Frustrating spins 1 on a butterfly with four outer sites

All 8 sites have spin s = 1. H = Σ J Sᵢ·Sⱼ over 13 bonds:
J = 4 on 1–5, 1–6, 2–7, 2–8
J = 1 on 1–2, 2–3, 2–4, 3–5, 4–6
J = x on 1–3, 1–4, 3–7, 4–8
As x rises from 0, bound the first point x* at which the ground state's total spin changes.

Bounds are rounded outwards (lower ones down, upper ones up), and the intercepts and slopes of the states' lines are rounded up. Percentages come from the printed bounds.

Write H = A + xB. For x ≤ 0, Lieb–Mattis applies to the sublattices {1,3,4,7,8} and {2,5,6}, of spins 5×1 = 5 and 3×1 = 3, so S = 2. Let E be the lowest energy with S = 2, and F that of the other 8 sectors. Certified diagonalization (<0.1 s) gives, at x = 0:
S | multiplets | energy ≥ | slope ⟨B⟩ ≤
0 | 91 | −25.171 | −0.471
1 | 232 | −26.692 | 1.673
2 | 280 | −28.232 | 3.440
3 | 238 | −26.486 | 2.863
4 | 154 | −24.003 | 1.726
5 | 76 | −16.545 | 2.685
The 3 sectors left out have energy ≥ −6.310.

Split B into solvable pieces, with S(…) summing spins:
  S₃·S(1,7) ≥ −1×(2 + 1) = −3; likewise S₄·S(1,8)
So B ≥ −2×3 = −6. By Weyl, F ≥ −26.692 − 6x while E's state at x = 0 gives E ≤ −28.231 + 3.44x, so x* ≥ 1.539/9.44 ≥ 0.163.

E and F are concave, so they lie above their chords and below their states' lines ⟨A⟩ + x⟨B⟩. The spin holds while one of E's lines is under F's chords, and has changed once one of F's lines is under E's chords. A coarse scan first finds the spin changed at x = 1, so start there.
x = 1: E ≥ −25.107 with line −24.33 − 0.776x, and F ≥ −26.157 (S = 0) with line −24.765 − 1.39x.
  −28.231 + 3.44x minus F's chord is −1.539 at 0 and 1.366 at 1, so x* ≥ 1×1.539/2.905 ≥ 0.52.
  −24.765 − 1.39x minus E's chord is 3.467 at 0 and −1.048 at 1, so x* ≤ 1×3.467/4.515 ≤ 0.77.
x = 0.6: E ≥ −26.23 with line −28.151 + 3.203x, and F ≥ −25.898 (S = 1) with line −26.364 + 0.778x.
  [0, 0.6] is safe: at worst, at 0.6, −26.229 < −25.898.
  −28.151 + 3.203x minus F's chord is −0.3312 at 0.6 and 1.209 at 1, so x* ≥ 0.6 + 0.4×0.3312/1.5402 ≥ 0.686.
  −24.765 − 1.39x minus E's chord is 0.631 at 0.6 and −1.048 at 1, so x* ≤ 0.6 + 0.4×0.631/1.679 ≤ 0.751.
x = 0.8: E ≥ −25.604 with line −28.032 + 3.037x, and F ≥ −25.893 (S = 0) with line −24.89 − 1.251x.
  −28.151 + 3.203x minus F's chord is −0.3312 at 0.6 and 0.3044 at 0.8, so x* ≥ 0.6 + 0.2×0.3312/0.6356 ≥ 0.704.
  −24.89 − 1.251x minus E's chord is 0.5894 at 0.6 and −0.2868 at 0.8, so x* ≤ 0.6 + 0.2×0.5894/0.8762 ≤ 0.735.
x = 0.72: E ≥ −25.851 with line −28.095 + 3.119x, and F ≥ −25.81 (S = 1) with line −26.302 + 0.685x.
  [0.6, 0.72] is safe: at worst, at 0.72, −25.849 < −25.810.
  −28.095 + 3.119x minus F's chord is −0.03932 at 0.72 and 0.2932 at 0.8, so x* ≥ 0.72 + 0.08×0.03932/0.33252 ≥ 0.7294.
  −24.89 − 1.251x minus E's chord is 0.06028 at 0.72 and −0.2868 at 0.8, so x* ≤ 0.72 + 0.08×0.06028/0.34708 ≤ 0.7339.
x = 0.735: E ≥ −25.8035 with line −28.0857 + 3.1052x, and F ≥ −25.8123 (S = 0) with line −24.9276 − 1.2036x.
  −28.0857 + 3.1052x minus F's chord is −0.039956 at 0.72 and 0.008922 at 0.735, so x* ≥ 0.72 + 0.015×0.039956/0.048878 ≥ 0.7322.
  −24.9276 − 1.2036x minus E's chord is 0.056808 at 0.72 and −0.008746 at 0.735, so x* ≤ 0.72 + 0.015×0.056808/0.065554 ≤ 0.7330.

So 0.7322 ≤ x* ≤ 0.7330. The width is 0.11% of the lower end, and Weyl's bound reached 22% of that end. To first order in x, S = 0 would cross at (−25.171 + 28.232)/(3.44 + 0.471) ≈ 0.783. Classical spins start to cant near 0.800. Further diagonalization finds a ground state with S = 0 at x = 0.735 and 1; S = 2 at x = 1.5, 2, 3, 5 and 10.